Finite-size gap criteria for a 5-state chain with a matrix-product ground state

On an infinite chain with the states |0⟩, |1⟩, |2⟩, |3⟩, |4⟩, Ω has amplitudes ⋯A(s₁)A(s₂)⋯, where
A(0) = [[0,0,2], [−1,0,0], [0,2,0]]
A(1) = [[1,0,0], [0,−1,0], [0,0,−1]]
A(2) = [[0,1,0], [0,0,2], [1,0,0]]
A(3) = [[0,1,0], [0,0,−1], [1,0,0]]
A(4) = [[0,0,1], [−1,0,0], [0,−1,0]]
In H = Σhᵢ, each h projects 2 adjacent sites on the kernel of their density matrix in Ω. Bound the bulk gap Δ.

All bounds are rounded outwards (lower ones down, upper ones up). The percentage width comes from the printed bounds, as does the percentage after “at least”, which is rounded down.

The entries of A(s₁)A(s₂) give the 2-site states that occur in Ω:
(1,1): 2|02⟩ + 2|03⟩ + |11⟩ − |20⟩ − |24⟩ − |30⟩ − |34⟩ + |42⟩ + |43⟩
(1,2): 4|00⟩ − 2|04⟩ + |12⟩ + |13⟩ − |21⟩ − |31⟩ + 2|40⟩ − |44⟩
(1,3): −2|01⟩ + 2|10⟩ + |14⟩ + 2|22⟩ − |23⟩ + 2|32⟩ − |33⟩ − |41⟩
(2,1): −|01⟩ + |10⟩ + |14⟩ + 2|22⟩ + 2|23⟩ − |32⟩ − |33⟩ − |41⟩
(2,2): −|02⟩ − |03⟩ + |11⟩ + 4|20⟩ − 2|24⟩ − 2|30⟩ + |34⟩ − |42⟩ − |43⟩
(2,3): −2|00⟩ − |04⟩ − 2|12⟩ + |13⟩ − 2|21⟩ + |31⟩ − 2|40⟩ − |44⟩
(3,1): −2|00⟩ − 2|04⟩ − |12⟩ − |13⟩ + |21⟩ + |31⟩ + |40⟩ + |44⟩
(3,2): −2|01⟩ − 2|10⟩ + |14⟩ + |22⟩ + |23⟩ + |32⟩ + |33⟩ + |41⟩
(3,3): 4|02⟩ − 2|03⟩ + |11⟩ + 2|20⟩ + |24⟩ + 2|30⟩ + |34⟩ − 2|42⟩ + |43⟩
They span 9 of 25 dimensions. Products of length 2 span all 3×3 matrices and 3 sites have exactly 9 zero-energy states. So on any longer stretch those differ only by their end indices, and Ω is the infinite chain's only one. The range of h is the orthogonal complement, spanned by these vectors:
|13⟩ + |44⟩; |12⟩ − |13⟩ − |21⟩ + |31⟩; |00⟩ − |04⟩ − |13⟩ + |21⟩ − 2|40⟩; |12⟩ + |13⟩ + |21⟩ + 2|31⟩ − |44⟩; 2|00⟩ + |04⟩ − 3|12⟩ − |13⟩ + |31⟩ + |44⟩
|33⟩ − |41⟩; |22⟩ − |23⟩ − |32⟩ + |33⟩; |01⟩ + |10⟩ − |14⟩ + |22⟩ + |23⟩ + |32⟩ + |33⟩ + |41⟩; |01⟩ + |10⟩ + 2|14⟩ + |33⟩ + |41⟩; 2|01⟩ − |10⟩ + |14⟩ + |22⟩ + |32⟩ − |33⟩
|20⟩ + |24⟩ − |34⟩ + |42⟩; |24⟩ − |30⟩ − |34⟩ − |42⟩; |03⟩ + |11⟩ + |24⟩ + |34⟩ − |43⟩; |02⟩ − 2|11⟩ − |24⟩ − |43⟩; 2|03⟩ − |11⟩ + |20⟩ + |30⟩ + |34⟩; |24⟩ − |30⟩ + 2|34⟩ + |42⟩ + |43⟩

H² is H plus anticommutators, and only those of overlapping terms can be negative. Projectors obey {h₁,h₂} ≥ −c(h₁ + h₂), where c² is the largest eigenvalue x < 1 of h₁h₂. Its distinct blocks with such an x above 0:
On the 41 states connected to |000⟩ h₁ and h₂ have ranks 26 and 26; x = 0.788
On the 42 states connected to |001⟩ h₁ and h₂ have ranks 27 and 27; x = 0.662
On the 42 states connected to |002⟩ h₁ and h₂ have ranks 27 and 27; x = 0.673
So c ≤ 0.888: H² ≥ (1 − 2c)H has coefficient −0.776 and fails.

Finite-size criteria. Let εₘ be the least nonzero level of m consecutive terms. Here ε₃ ≥ 0.1403, so for weights wⱼ the translates of (Σwⱼhⱼ)² sum to at least ε₃(Σwⱼ)²H/3, by Cauchy–Schwarz. That sum counts the products of terms n apart with weight qₙ = Σwⱼwⱼ₊ₙ. Compared with q₁H², it lacks only products of commuting terms, which are ≥ 0, and h² = h bounds its excess.
Knabe's flat weights: w = (1, 1, 1), q = (3, 2, 1), so 2H² + H ≥ (3²/3)·0.1403H, which is empty unless ε₃ > 1/3.
Gosset and Mozgunov's j(m + 1 − j): w = (3, 4, 3), q = (34, 24, 9), so 24H² + 10H ≥ (10²/3)·0.1403H, which is empty unless ε₃ > 3/10.

The transfer map E(X) = ΣA(s)XA(s)ᵀ is [[1,2,5], [2,1,5], [2,5,1]] on X₁₁,X₂₂,X₃₃ and [[−1,1,−3], [−1,1,1], [2,3,−1]] on X₁₂,X₂₃,X₃₁ (likewise transposed). From (x + 4)(x + 1)(x − 8)(x³ + x² + 3x − 20)² = 0 its top eigenvalue is λ = 8, with left eigenvector L = diag(8, 13, 15) and right R = diag(1, 1, 1). The next in modulus is −4, so the correlation length is 1.44.

One site has density matrix [[105,0,0,0,−1], [0,36,0,0,0], [0,0,75,−3,0], [0,0,−3,36,0], [−1,0,0,0,36]]/288. A single mode Σₓe^(ikx)(Oₓ − ⟨O⟩)Ω is orthogonal to Ω, so Δ is at most its energy f/S, where f and S are the Fourier sums over all x of ⟨O₀†HOₓ⟩ and of the connected Cₓ = ⟨O₀†Oₓ⟩. Cₓ and S come from unrounded values. The 9 best distinct bounds from the |s⟩⟨t|, with k the best multiple of π/2 or π/3 for each O:
O | ⟨O⟩ | C₀, C₁, C₂ | f | k | S | Δ ≤
|0⟩⟨0| | 35/96 | 0.232, −265/9216, 43/4608 | 0.2680 − 0.008658 cos k | π | 0.3236 | 0.855
|0⟩⟨1| | 0 | 1/8, 5/768, 59/18432 | 0.097674 + 0.0034629 cos k | 0 | 0.15275 | 0.663
|0⟩⟨2| | 0 | 25/96, 13/576, −19/768 | 0.220 + 0.0326 cos k | π/2 | 0.311 | 0.708
|0⟩⟨3| | 0 | 1/8, −25/1152, −73/6144 | 0.0977 − 0.0192 cos k | 2π/3 | 0.177 | 0.607
|0⟩⟨4| | −1/288 | 0.125, −0.0156, 0.00997 | 0.09789 + 0.006946 cos k | π | 0.1974 | 0.461
|2⟩⟨1| | 0 | 1/8, 29/2304, 0.00559 | 0.1277 + 0.007166 cos k | 0 | 309/1856 | 0.811
|2⟩⟨2| | 25/96 | 0.193, −229/9216, 61/4608 | 0.2214 + 0.004428 cos k | π | 0.2957 | 0.734
|2⟩⟨3| | −1/96 | 0.125, −109/9216, 125/9216 | 0.1258 + 0.009627 cos k | π | 0.2072 | 0.561
|3⟩⟨2| | −1/96 | 0.260, −109/9216, 125/9216 | 0.3614 + 0.03937 cos k | π | 0.3426 | 0.940
Optimizing a plane wave of one tensor B that replaces the A's on 1, 2, 3 sites (36, 180, 900 parameters, 7 s) gives Δ ≤ 0.141, 0.124, 0.122 at k = π.

The lower bounds from each length follow, but no length makes a finite-size criterion positive. A semidefinite program also finds a γ for which H² − γH splits into positive m-term pieces and positive distant products, so Δ ≥ γ.
m | largest matrix | εₘ ≥ | unknowns in the program | γ | seconds
2 | 42 | 0.1120 | 51 | fails (≈ −0.43) | 0.07
3 | 209 | 0.1403 | 2301 | 0.0749 | 6

So 0.0749 ≤ Δ ≤ 0.122, a width of 39% of the upper bound. The level ε₃ exceeds Δ by at least 15%.